A Jastrow factor for the transverse-field Ising model on an infinite decorated chain of three sites per cell

Each site has a spin ½ with Pauli matrices X, Y, Z, and a string is a product of these. H is the sum of h over all shifts of the site numbers by multiples of 3. Enclose the ground-state energy per cell, e₀, for
  (a) h = −Z₁Z₃ − Z₂Z₃ − 3Z₂Z₅ − Z₃Z₄ − 4X₁ − 4X₂ − 3X₃
  (b) h = −2Z₁Z₃ − 2Z₂Z₃ − 3Z₂Z₅ − Z₃Z₄ − 3X₁ − 2X₂ − 2X₃
  (c) h = −Z₁Z₃ − Z₂Z₃ + Z₂Z₅ + 3Z₃Z₄ − 4X₁ − 2X₂ − 2X₃

Bounds are rounded outwards (lower ones down, upper ones up). Percentages come from the rounded numbers as printed.

(a) Call a bond broken if its ZZ term is positive, and let ψ be the product of a factor x for each broken bond. No off-diagonal element of H is positive, so the least value of Hψ/ψ is a lower bound (Barta). Flipping a spin multiplies ψ by x for each of its bonds that breaks, and by 1/x for each that heals. Divide the size of each ZZ coupling into shares for its first and second site. Then Hψ/ψ is a sum over sites of a field term, the coefficient of X times those factors, and a bond term, the shares of the broken bonds minus those of the others. Each site can be minimized separately. Take
bond | x | shares of its two sites
1–3 | 6/7 | 3/4, 1/4
2–3 | 6/7 | 1/2, 1/2
2–5 | 3/4 | 3/2, 3/2
3–4 | 6/7 | 1/2, 1/2
Each line names a site's bonds, up to shifts, and gives its field term plus its bond term for every pattern, in binary order with 1 for broken (00, 01, 10, 11 for two bonds):
  site 1 (3–4, 1–3), x = (6/7, 6/7), shares (1/2, 3/4): −144/49 − 5/4, −4 + 1/4, −4 − 1/4, −49/9 + 5/4; least −17/4
  site 2 (2–5, 2–3, 2–5), x = (3/4, 6/7, 3/4), shares (3/2, 1/2, 3/2): −27/14 − 7/2, −24/7 − 1/2, −21/8 − 5/2, −14/3 + 1/2, −24/7 − 1/2, −128/21 + 5/2, −14/3 + 1/2, −224/27 + 7/2; least −38/7
  site 3 (1–3, 2–3, 3–4), x = (6/7, 6/7, 6/7), shares (1/4, 1/2, 1/2): −648/343 − 5/4, −18/7 − 1/4, −18/7 − 1/4, −7/2 + 3/4, −18/7 − 3/4, −7/2 + 1/4, −7/2 + 1/4, −343/72 + 5/4; least −253/72
So e₀ ≥ −17/4 − 38/7 − 253/72 = −6649/504 ≥ −13.1925.

For an upper bound, take these blocks side by side (unnormalized, with Z = 1 on ↑), repeated every three sites:
  5|↑↑⟩ + 3|↑↓⟩ + 4|↓↑⟩ + 3|↓↓⟩ on sites 1 and 3, with ⟨X₁⟩ = 58/59, ⟨Z₁⟩ = ⟨Z₁Z₃⟩ = 9/59, ⟨X₃⟩ = 54/59, ⟨Z₃⟩ = 23/59
  3|↑⟩ + |↓⟩ on site 2, with ⟨X₂⟩ = 3/5, ⟨Z₂⟩ = 4/5
A term's mean is the product of its parts' means in the blocks. This gives ⟨h⟩ = −9/59 − (4/5)·(23/59) − 3·(4/5)·(4/5) − (23/59)·(9/59) − 4·(58/59) − 4·(3/5) − 3·(54/59) ≤ −11.5218.

Hence −13.1925 ≤ e₀ ≤ −11.5218, a gap of 15% of the trial energy's depth below the spectrum's mean (at 0). A ring of 12 sites gives −11.903 (uncertified).

(b) Take
bond | x | shares of its two sites
1–3 | 2/3 | 5/4, 3/4
2–3 | 2/3 | 1/2, 3/2
2–5 | 2/3 | 3/2, 3/2
3–4 | 4/5 | 1/4, 3/4
The site terms are
  site 1 (3–4, 1–3), x = (4/5, 2/3), shares (3/4, 5/4): −8/5 − 2, −18/5 + 1/2, −5/2 − 1/2, −45/8 + 2; least −29/8
  site 2 (2–5, 2–3, 2–5), x = (2/3, 2/3, 2/3), shares (3/2, 1/2, 3/2): −16/27 − 7/2, −4/3 − 1/2, −4/3 − 5/2, −3 + 1/2, −4/3 − 1/2, −3 + 5/2, −3 + 1/2, −27/4 + 7/2; least −221/54
  site 3 (1–3, 2–3, 3–4), x = (2/3, 2/3, 4/5), shares (3/4, 3/2, 1/4): −32/45 − 5/2, −10/9 − 2, −8/5 + 1/2, −5/2 + 1, −8/5 − 1, −5/2 − 1/2, −18/5 + 2, −45/8 + 5/2; least −289/90
So e₀ ≥ −29/8 − 221/54 − 289/90 ≥ −10.9288.

For an upper bound, take these blocks side by side, repeated every three sites:
  4|↑↑⟩ + |↑↓⟩ + 2|↓↑⟩ + |↓↓⟩ on sites 1 and 3, with ⟨X₁⟩ = ⟨Z₃⟩ = 9/11, ⟨Z₁⟩ = ⟨X₃⟩ = ⟨Z₁Z₃⟩ = 6/11
  7|↑⟩ + |↓⟩ on site 2, with ⟨X₂⟩ = 7/25, ⟨Z₂⟩ = 24/25
This gives ⟨h⟩ = −2·(6/11) − 2·(24/25)·(9/11) − 3·(24/25)·(24/25) − (9/11)·(6/11) − 3·(9/11) − 2·(7/25) − 2·(6/11) ≤ −9.9783.

Hence −10.9288 ≤ e₀ ≤ −9.9783, a gap of 9.5% of the trial energy's depth below the spectrum's mean (at 0). A ring of 12 sites gives −10.028.

(c) Take
bond | x | shares of its two sites
1–3 | 7/8 | 3/4, 1/4
2–3 | 7/8 | 1/2, 1/2
2–5 | 3/4 | 1/2, 1/2
3–4 | 3/5 | 1, 2
The site terms are
  site 1 (3–4, 1–3), x = (3/5, 7/8), shares (2, 3/4): −21/10 − 11/4, −96/35 − 5/4, −35/6 + 5/4, −160/21 + 11/4; least −409/84
  site 2 (2–5, 2–3, 2–5), x = (3/4, 7/8, 3/4), shares (1/2, 1/2, 1/2): −63/64 − 3/2, −7/4 − 1/2, −9/7 − 1/2, −16/7 + 1/2, −7/4 − 1/2, −28/9 + 1/2, −16/7 + 1/2, −256/63 + 3/2; least −47/18
  site 3 (1–3, 2–3, 3–4), x = (7/8, 7/8, 3/5), shares (1/4, 1/2, 1): −147/160 − 7/4, −245/96 + 1/4, −6/5 − 3/4, −10/3 + 5/4, −6/5 − 5/4, −10/3 + 3/4, −384/245 − 1/4, −640/147 + 7/4; least −427/160
So e₀ ≥ −409/84 − 47/18 − 427/160 ≥ −10.1490.

For an upper bound, take these blocks side by side, repeated every six sites:
  2|↑↑⟩ + 2|↑↓⟩ + 6|↓↑⟩ + 3|↓↓⟩ on sites 3 and 4, with ⟨X₃⟩ = 36/53, ⟨Z₃⟩ = −37/53, ⟨X₄⟩ = 44/53, ⟨Z₄⟩ = 27/53, ⟨Z₃Z₄⟩ = −27/53
  2|↑↑⟩ + 5|↑↓⟩ + |↓↑⟩ + 2|↓↓⟩ on sites 5 and 8, with ⟨X₅⟩ = ⟨Z₅⟩ = ⟨X₈⟩ = 12/17, ⟨Z₈⟩ = −12/17, ⟨Z₅Z₈⟩ = −9/17
  3|↑↑⟩ + 6|↑↓⟩ + 2|↓↑⟩ + 2|↓↓⟩ on sites 6 and 7, with ⟨X₆⟩ = 36/53, ⟨Z₆⟩ = 37/53, ⟨X₇⟩ = 44/53, ⟨Z₇⟩ = ⟨Z₆Z₇⟩ = −27/53
The terms of h and of its shift by 3 give e₀ ≤ [−(−27/53)·(−37/53) − (−12/17)·(−37/53) + (−12/17)·(12/17) + 3·(−27/53) − 4·(44/53) − 2·(12/17) − 2·(36/53) − (27/53)·(37/53) − (12/17)·(37/53) − 9/17 + 3·(−27/53) − 4·(44/53) − 2·(12/17) − 2·(36/53)]/2 ≤ −8.9815.

Hence −10.1490 ≤ e₀ ≤ −8.9815, a gap of 13% of the trial energy's depth below the spectrum's mean (at 0). A ring of 12 sites gives −9.165.